Heat-bath dynamics of sequences of 4 letters with forbidden neighbours

Each site of an infinite chain holds one of a, b, c, d. There may be no string bb, cb, cc, db, dc or dd. All allowed configurations have equal weight. At rate 1 each site is redrawn given all the others. Bound the generator's gap Δ in equilibrium.

All bounds are rounded outwards (lower ones down, upper ones up). The percentage width comes from the printed bounds.

Minus the generator is H = Σhᵢ, with projectors hᵢ = 1 − (conditional average over site i). In each context, with a dot for that site, the odds of a:b:c:d are
1:1:1:1 in a·a
1:1:0:0 in a·c
1:1:1:0 in a·d
1:0:1:1 in b·a
1:0:1:0 in b·d
1:0:0:1 in c·a
Elsewhere its value is forced.
The moves connect all fillings of 2 or more sites, so only constants are invariant.

Path coupling gives Δ ≥ κ if a one-site difference between two copies always heals faster, by κ, than it spreads. The same update rule extends to forbidden configurations, so the copies may pass through those. The difference heals at rate 1, and spreads at the total variation by which it shifts a neighbour's law. When the site beyond is a, b, c, d, that is:
difference | left | right | worst total
a/b | 3/4, 2/3, 1/2, 0 | 1/4, 0, 1/2, 1/3 | 5/4
a/c | 1/2, 2/3, 1/2, 0 | 1/2, 0, 1/2, 2/3 | 4/3
a/d | 1/4, 1/3, 1/2, 0 | 3/4, 0, 1/2, 2/3 | 5/4
b/c | 1/2, 0, 0, 0 | 1/3, 0, 0, 1/2 | 1
b/d | 2/3, 1/2, 0, 0 | 2/3, 0, 0, 1/2 | 4/3
c/d | 1/3, 1/2, 0, 0 | 1/2, 0, 0, 0 | 1
So κ = 1 − 4/3 = −1/3, which fails.

H² is H plus anticommutators, and only nearby ones can be negative. They obey {hᵢ,hⱼ} ≥ −c(hᵢ + hⱼ), with c the largest canonical correlation below 1 between the two sites, given the rest. The leading cases, one for each nonzero value:
context | joint weights | c²
a··a | [[1,1,1,1], [1,0,1,1], [1,0,0,1], [1,0,0,0]] | (16x − 1)(9x − 1)(4x − 1) = 0, x = 1/4
a··c | [[1,1,0,0], [1,0,0,0], [1,0,0,0], [1,0,0,0]] | 3/8
a··d | [[1,1,1,0], [1,0,1,0], [1,0,0,0], [1,0,0,0]] | (8x − 1)(3x − 1) = 0, x = 1/3
b··d | [[1,1,1,0], [0,0,0,0], [1,0,0,0], [1,0,0,0]] | 4/9
So c ≤ 2/3: H² ≥ (1 − 2c)H has coefficient −1/3 and fails.

The transfer matrix on a, b, c, d is [[1,1,1,1], [1,0,1,1], [1,0,0,1], [1,0,0,0]]. From x⁴ − x³ − 3x² − 3x − 1 = 0 its top eigenvalue is 2.630, with left vector (1, 0.3803, 0.5249, 0.7245) and right (1, 0.7245, 0.5249, 0.3803). Unrounded, these give P(aa) = 0.208, P(ab) = 0.151, P(ac) = 0.109, P(ad) = 0.079, P(ba) = 0.079, P(bc) = 0.042, P(bd) = 0.030, P(ca) = 0.109, P(cd) = 0.042, P(da) = 0.151.

Upper bounds. A test function Σₓe^(ikx)uₓ gives Δ ≤ f/S, its Dirichlet form over its variance, per site. Below, [w] is 1 where the string w occurs and 0 elsewhere. For u = [a] at k = π, f sums probability × rate × |change|² over one direction of each move that contributes: (b→a)a 0.0792 × 1/4 × 1; (b→a)c 0.0416 × 1/2 × 1; (b→a)d 0.0301 × 1/3 × 1; a(c→a)a 0.0792 × 1/4 × 1; a(c→a)d 0.0301 × 1/3 × 1; a(d→a) 0.0792 × 1/4 × 1; b(c→a)a 0.0301 × 1/3 × 1; b(c→a)d 0.0114 × 1/2 × 1; b(d→a) 0.0301 × 1/3 × 1; c(d→a) 0.0416 × 1/2 × 1. S is the Fourier sum of the covariances at all distances, and both come from unrounded values. The best few distinct bounds from each length of string, with k the best multiple of π/2 or π/3 for each u:
u | mean | covariance at distance 0, 1, … | k | S | f | Δ ≤
[a] | 0.547 | 0.248, −0.0915, 0.0169 | π | 0.457 | 0.147 | 0.322
[b] | 0.151 | 0.128, −0.0228, −0.000939 | π | 0.16620 | 0.10023 | 0.604
[a] − [b] | 0.397 | 0.541, −0.179, 0.0335 | π | 0.955 | 0.348 | 0.365
[a] − [c] | 0.397 | 0.541, −0.168, 0.0149 | π | 0.871 | 0.343 | 0.394
[ab] | 0.151 | 0.128, −0.0228, −0.000939 | π | 0.16620 | 0.10023 | 0.604
[ac] | 0.109 | 0.0973, −0.0119, 0.00386 | π | 0.127 | 0.100 | 0.788
Optimizing u on 2, 3, 4, 5 sites (6, 16, 43, 112 parameters, 0.07 s) gives Δ ≤ 0.310, 0.29274, 0.29233, 0.29228 at k = 13π/16.

Lower bounds. Let εₘ be the least nonzero level of m consecutive terms with the worst fixed boundary. Terms more than 1 apart commute, so their products are ≥ 0, and ‖h‖ ≤ 1. Squaring the block and adding its translates, as Knabe did, then gives Δ ≥ (mεₘ − 1)/(m − 1). Gosset and Mozgunov's weights j(m + 1 − j) on the terms give (28/27)(ε₆ − 3/28) at m = 6. A semidefinite program also finds a γ for which H² − γH splits into positive m-term pieces and positive distant products, so Δ ≥ γ.
m | largest matrix | εₘ ≥ | that boundary | Knabe | Gosset–Mozgunov | unknowns in the program | γ | seconds
2 | 10 | 1/3 | b…d | none | none | 15 | 0.0280 | 0.04
3 | 26 | 0.2697 | c…c | none | none | 152 | 0.271 | 0.09
4 | 69 | 0.2915 | b…c | 0.0553 | 0.108 | 1209 | 0.2897 | 0.9
5 | 181 | 0.2901 | c…c | 0.112 | 0.161 | 8726 | 0.29191 | 75
6 | 476 | 0.2910 | c…c | 0.1492 | 0.190 | – | not run | 0.4

So 0.29191 ≤ Δ ≤ 0.29228, a width of 0.13% of the upper bound.